Lehmann's and Ritz's bounds from two functions for a cosine potential between two walls

A particle on 0 < θ < π, with ψ = 0 at both ends, has H = −d²/dθ² + V with V = −(1/2) cos θ + 2 cos 2θ (ħ²/2m = 1). E₀ < E₁ < … are its levels. Enclose E₀ and E₁ with 2 × 2 matrices.

Bounds, including those on roots, are rounded outwards (lower ones down, upper ones up). Percentage gaps come from the rounded numbers as printed.

Writing ψ = f(θ) sin θ turns H into −∇² + V on f, where ∇²f = f″ + 2f′ cot θ, with weight sin²θ, and V gains the constant 1. With c = cos θ ∈ [−1, 1] and the constant 1 included, V = 4c² − c/2 − 1.

Without V, level n is n(n + 2). Since
  V + 65/64 = 4c² − c/2 + 1/64 = 4(c − 1/16)² ≥ 0
min–max gives E₂ ≥ 8 − 65/64 = 447/64 > 34/5.

Put K = H − 34/5, and take χ₁ = 1 and χ₂ = c. Then Kχ₁ = 4c² − c/2 − 39/5 and Kχ₂ = 4c³ − c²/2 − 24c/5. Averaging over the normalized measure, ⟨cⁿ⁺²⟩/⟨cⁿ⟩ = (n + 1)/(n + 4) and odd moments vanish, so ⟨c²⟩ = 1/4, ⟨c⁴⟩ = 1/8 and ⟨c⁶⟩ = 5/64. Then
  A₁₁ = (χ₁, Kχ₁) = ⟨4c² − c/2 − 39/5⟩ = 1 − 39/5 = −34/5
  A₁₂ = (χ₁, Kχ₂) = ⟨4c³ − c²/2 − 24c/5⟩ = −1/8
  A₂₂ = (χ₂, Kχ₂) = ⟨4c⁴ − c³/2 − 24c²/5⟩ = 1/2 − 6/5 = −7/10
  B₁₁ = (Kχ₁, Kχ₁) = ⟨16c⁴ − 4c³ − 1243c²/20 + 39c/5 + 1521/25⟩ = 2 − 1243/80 + 1521/25 = 18921/400
  B₁₂ = (Kχ₁, Kχ₂) = ⟨16c⁵ − 4c⁴ − 1003c³/20 + 63c²/10 + 936c/25⟩ = −1/2 + 63/40 = 43/40
  B₂₂ = (Kχ₂, Kχ₂) = ⟨16c⁶ − 4c⁵ − 763c⁴/20 + 24c³/5 + 576c²/25⟩ = 5/4 − 763/160 + 144/25 = 1793/800
and the overlaps are S = [[1, 0], [0, 1/4]]. A is negative definite, with determinant 7591/1600.

Write E = 34/5 − s. Ritz's det(A + sS) = 0 is 400s² − 3840s + 7591 = 0, with roots of at least 6.815 and 2.784. Lehmann's det(B + sA) = 0 is 1518200s² − 15386720s + 33555553 = 0, with roots of at most 6.959 and 3.177. The latter is Ritz's method for 1/K on the vectors Kχ, and gives lower bounds on E₀ and E₁, since K has no third negative level.

So −0.159 ≤ E₀ ≤ −0.015 and 3.623 ≤ E₁ ≤ 4.016, gaps of 3.6% and 9.7% of the numerical spacing. The uncertified numerical values are −0.1225 and 3.9166.